Two-electron density-matrix bounds for quartet CuN⁺ at 3.1 Å, (5e, 5o)

The bond is stretched from 1.82 to 3.1 Å. H is the Coulomb Hamiltonian of 5 electrons in the 5 natural orbitals of a ⁴A₂ CASSCF/cc-pVDZ solution, with 15 inner orbitals (8 a₁, 1 a₂, 3 b₁, 3 b₂) kept full. This finite model is defined by its integrals in double precision, and its lower bounds say nothing about the continuum.

Orbitals (C2v labels; outer means beyond the valence shells):
1 (a₁): N 2sσ
2 (a₁): N 2pσ
3 (b₁), 4 (b₂): N 2pπ
5 (a₁): outer N dσ

The determinant Φ with occupations |21110⟩ and unpaired spins up lies at −1693.1184 hartree. E is H's lowest quartet eigenvalue, in millihartree (mEh) from there, and −E will be called the correlation energy. How closely does each positivity condition bound E, and what does it forbid?

Energy bounds are rounded outwards (lower ones down, upper ones up). The gaps and percentages that follow come from the printed numbers, and are rounded up where marked ≤.

⟨H⟩ is linear in the one- and two-electron density matrices (the moments), so its minimum under conditions that every state obeys is a lower bound, here certified in interval arithmetic. The minimizing moments are called the optimum. With annihilators a, occupations n = a†a and their total N, ⟨B†B⟩ ≥ 0 for any linear combination B of monomials aa (D), a†a† (Q) or a†a (G). With S_z = S = 3/2, the sum rules are ⟨X(N↑ − 4)⟩ = ⟨X(N↓ − 1)⟩ = ⟨XS₊⟩ = 0 for X = 1 or a†a. They fix 6 ↑↑, 4 ↑↓ and 0 ↓↓ electron pairs, and 0, 4 and 6 hole pairs. The 165 distinct moments fill blocks of these sizes.
operators | A₁ | A₂ | B₁ | B₂
D, Q, ΔS_z = 0 | 11 | 2 | 6 | 6
D, Q, ΔS_z = ±1 | 3 | 1 | 3 | 3
G, ΔS_z = 0 | 22 | 4 | 12 | 12
G, ΔS_z = ±1 | 11 | 2 | 6 | 6

H couples Φ by V = 137 mEh to a function with occupations |11111⟩ that lies Δ = 2128 above it, so those two alone reach about Δ/2 − √(V² + Δ²/4) = −8.8. Full CI (10 ⁴A₂ functions) gives a state Ψ with the leading weights |21110⟩ 0.9955, |11111⟩ 0.0042, |01112⟩ 0.0003 and occupations 1.995, 1.000, 1.000, 1.000, 0.005. Ψ proves E ≤ −9.9649 and is numerically exact, so a lower bound's gap to that is its own slack.

In the ladder, Pauli caps each spin orbital at one electron. An eigenvalue is the least value of a condition's mean square over B with coefficients of norm 1, and the last column has those below −10⁻⁵ of the next two conditions, at each optimum.
conditions | E ≥ | gap | gap over −E | seconds | eigenvalues
D | −1140 | 1130.0351 | 11340% | 0.03 | Q −1.0, G −2.4
D+Pauli | −333 | 323.0351 | 3242% | 0.03 | Q −0.42, G −0.89
DQ | −10.338 | 0.3731 | 3.7% | 0.06 | G −0.0048
DG | −9.9650 | 0.0001 | ≤ 0.0011% | 0.08 | –
DQG | −9.9650 | 0.0001 | ≤ 0.0011% | 0.1 | –

D alone lets orbital 1 [N 2sσ] hold 2.49 electrons, and Pauli closes 71% of the D gap.

The D+Pauli optimum violates Q, for example on orbitals 1 [N 2sσ] and 3 [N 2pπ]. Take B₁ = a†₁↑a†₁↓ and B₂ = a†₃↑a†₃↓.
rounded mean of | Ψ | D+Pauli
B₁†B₁ = (1−n₁↑)(1−n₁↓) = 1 − n₁↑ − n₁↓ + n₁↑n₁↓ | 0.000 | 0.296
B₂†B₂ = (1−n₃↑)(1−n₃↓) = 1 − n₃↑ − n₃↓ + n₃↑n₃↓ | 0.000 | 0.235
B₁†B₂ = a₁↓a₁↑a†₃↑a†₃↓ = a†₃↑a†₃↓a₁↓a₁↑ | 0.000 | −0.572
In the last column the cross term's size exceeds the Cauchy–Schwarz limit √(0.296×0.235) = 0.264. For B = B₁ + B₂, ⟨B†B⟩ = 0.296 + 0.235 − 2×0.572 = −0.613, against 0.000 in Ψ. In all, Q closes 99.9% of the D+Pauli gap. Imposing this 2×2 block alone gives E ≥ −295, or 12% of the gain from Q. All of Q on these 2 orbitals gives E ≥ −279, or 17% of that gain.

The DQ optimum violates G, for example on orbitals 1 [N 2sσ], 2 [N 2pσ] and 5 [outer N dσ]. Take B₁ = a†₅↑a₁↓ and B₂ = a†₂↑a₂↓.
rounded mean of | Ψ | DQ
B₁†B₁ = n₁↓(1−n₅↑) = n₁↓ − n₁↓n₅↑ | 0.9955 | 0.9952
B₂†B₂ = (1−n₂↑)n₂↓ = n₂↓ − n₂↑n₂↓ | 0.0023 | −0.0007
B₁†B₂ = a†₁↓a₅↑a†₂↑a₂↓ = −a†₁↓a†₂↑a₅↑a₂↓ | 0.0480 | 0.0487
The last column's −0.0007 for B₂ is already impossible, and the cross term makes it worse. For B = B₁ − 12B₂, ⟨B†B⟩ = 0.9952 − 144×0.0007 − 24×0.0487 = −0.2744, against 0.1747 in Ψ. In all, G closes 99.97% of the DQ gap. Imposing this 2×2 block alone gives E ≥ −10.0820, or 69% of the gain from G. All of G on these 3 orbitals gives E ≥ −9.9650, or 100% of that gain.

The optima's moments, here and above, are uncertified. In this selection, n with no arrow counts both spins, and S is an orbital's spin.
rounded mean of | Ψ | DQG | DQ
n₁ | 1.995 | 1.995 | 1.995
n₂, n₃, n₄ | 1.000 | 1.000 | 1.000
n₅ | 0.005 | 0.005 | 0.005
a†₅↑a†₅↓a₁↓a₁↑ | −0.016 | −0.016 | −0.020
S₃·S₄ | 0.250 | 0.250 | 0.250
S₂·S₃ | 0.247 | 0.247 | 0.249

So −9.9650 ≤ E ≤ −9.9649.